Anticommutation bounds for the Ising–Dzyaloshinskii–Moriya model on a 13-site fragment of the honeycomb lattice

With Pauli matrices X, Y, Z on 13 sites, H is the sum of
−3ZᵢZⱼ + XᵢYⱼ − YᵢXⱼ on i–j = 1–4, 2–3, 2–5, 3–6, 4–5, 4–8, 5–9, 6–10, 7–8, 9–10, 10–11, 11–12, 11–13
Bound its lowest eigenvalue E₀.

Bounds, including those on the stars' eigenvalues, are rounded outwards (lower ones down, upper ones up). Percentages come from the printed bounds.

The 39 terms alone give E₀ ≥ −13×3 − 26×1 = −65. If strings P anticommute in pairs, (Σ cP)² = Σ c². Split H into such groups, and add up their minima:
  −3Z₁Z₄ + X₄Y₅ − Y₄X₈ ≥ −√11
  X₁Y₄ ≥ −1
  −Y₁X₄ ≥ −1
  −3Z₂Z₃ + X₃Y₆ ≥ −√10
  X₂Y₃ − 3Z₃Z₆ ≥ −√10
  −Y₂X₃ − 3Z₂Z₅ ≥ −√10
  X₂Y₅ − Y₄X₅ − 3Z₅Z₉ ≥ −√11
  −Y₂X₅ − 3Z₄Z₅ − Y₅X₉ ≥ −√11
  −Y₃X₆ − Y₆X₁₀ ≥ −√2
  −3Z₄Z₈ + X₇Y₈ ≥ −√10
  X₄Y₈ − 3Z₇Z₈ ≥ −√10
  X₅Y₉ + X₉Y₁₀ ≥ −√2
  −3Z₆Z₁₀ − Y₉X₁₀ ≥ −√10
  X₆Y₁₀ − 3Z₉Z₁₀ ≥ −√10
  −Y₇X₈ ≥ −1
  −3Z₁₀Z₁₁ + X₁₁Y₁₂ − Y₁₁X₁₃ ≥ −√11
  X₁₀Y₁₁ − 3Z₁₁Z₁₂ + X₁₁Y₁₃ ≥ −√11
  −Y₁₀X₁₁ − Y₁₁X₁₂ − 3Z₁₁Z₁₃ ≥ −√11
So E₀ ≥ −6×√11 − 3×1 − 7×√10 − 2×√2 ≥ −47.865.

Halving some terms between two groups does better:
  −3Z₁Z₄ − 0.5Y₄X₅ + 0.5X₄Y₈ ≥ −√9.5
  X₁Y₄ − 1.5Z₄Z₅ + 0.5X₄Y₈ ≥ −√3.5
  −Y₁X₄ − 1.5Z₄Z₅ − 0.5Y₄X₈ ≥ −√3.5
  −1.5Z₂Z₃ + X₂Y₅ ≥ −√3.25
  −1.5Z₂Z₃ + X₃Y₆ ≥ −√3.25
  X₂Y₃ − 1.5Z₃Z₆ ≥ −√3.25
  −Y₂X₃ − 1.5Z₃Z₆ ≥ −√3.25
  −1.5Z₂Z₅ + 0.5X₄Y₅ + X₅Y₉ ≥ −√3.5
  −1.5Z₂Z₅ − 0.5Y₄X₅ − Y₅X₉ ≥ −√3.5
  −Y₂X₅ + 0.5X₄Y₅ − 3Z₅Z₉ ≥ −√10.25
  −Y₃X₆ − 1.5Z₆Z₁₀ ≥ −√3.25
  −1.5Z₄Z₈ + X₇Y₈ ≥ −√3.25
  −1.5Z₄Z₈ − Y₇X₈ ≥ −√3.25
  −0.5Y₄X₈ − 3Z₇Z₈ ≥ −√9.25
  −1.5Z₆Z₁₀ + X₉Y₁₀ + 0.5X₁₀Y₁₁ ≥ −√3.5
  X₆Y₁₀ − Y₉X₁₀ − 1.5Z₁₀Z₁₁ ≥ −√4.25
  −Y₆X₁₀ − 3Z₉Z₁₀ − 0.5Y₁₀X₁₁ ≥ −√10.25
  −1.5Z₁₀Z₁₁ + X₁₁Y₁₂ − Y₁₁X₁₃ ≥ −√4.25
  0.5X₁₀Y₁₁ − 3Z₁₁Z₁₂ + X₁₁Y₁₃ ≥ −√10.25
  −0.5Y₁₀X₁₁ − Y₁₁X₁₂ − 3Z₁₁Z₁₃ ≥ −√10.25
So E₀ ≥ −√9.5 − 5×√3.5 − 7×√3.25 − 4×√10.25 − √9.25 − 2×√4.25 ≥ −45.027.

Or split H into stars, each with half of each of one site's bonds. Their lowest eigenvalues are at least −1.501 for {1,7,12,13}, −3.001 for {2,3,6,8,9} and −4.501 for {4,5,10,11}, so E₀ ≥ −39.013.

From above, take a stabilizer state with Z₁Z₄ = Z₂Z₃ = Z₂Z₅ = Z₃Z₆ = Z₄Z₅ = Z₄Z₈ = Z₅Z₉ = Z₆Z₁₀ = Z₇Z₈ = Z₁₀Z₁₁ = Z₁₁Z₁₂ = Z₁₁Z₁₃ = +1. Then Z₉Z₁₀ = Z₂Z₃·Z₂Z₅·Z₃Z₆·Z₅Z₉·Z₆Z₁₀ = +1. The other 26 terms average 0, as each anticommutes with one of these (X₁Y₄ with Z₄Z₅, Y₁X₄ with Z₄Z₅, X₂Y₃ with Z₂Z₅, Y₂X₃ with Z₂Z₅, X₂Y₅ with Z₂Z₃, Y₂X₅ with Z₂Z₃, X₃Y₆ with Z₂Z₃, Y₃X₆ with Z₂Z₃, …). So E₀ ≤ −13×3 = −39.

A Lanczos vector on 8192 states certifies E₀ ≤ −38.99999. Relative to that upper bound, the groups are 15% off, the stars 0.033% and the stabilizer state <0.001%. A moment bound minimizes ⟨H⟩ requiring only ⟨O†O⟩ ≥ 0, for O in the span of 1 and:
  the 39 single Paulis (201 moments after symmetry): no gain over −65
  the 39 terms, knowing only which anticommute (Lovász): E₀ ≥ −44.741, 15% off
  the terms, with their true products (543 moments, 0.1 s): E₀ ≥ −39.0001, <0.001% off
  + all strings on a site or bond (1272 moments, 0.8 s): E₀ ≥ −39.0001, <0.001% off

Uncertified means of each type of term:
term | Lovász | last relaxation | a ground state
ZZ | 0.875 | 1.000 | 1.000
XY | −0.408 | 0.000 | 0.000
YX | 0.408 | 0.000 | 0.000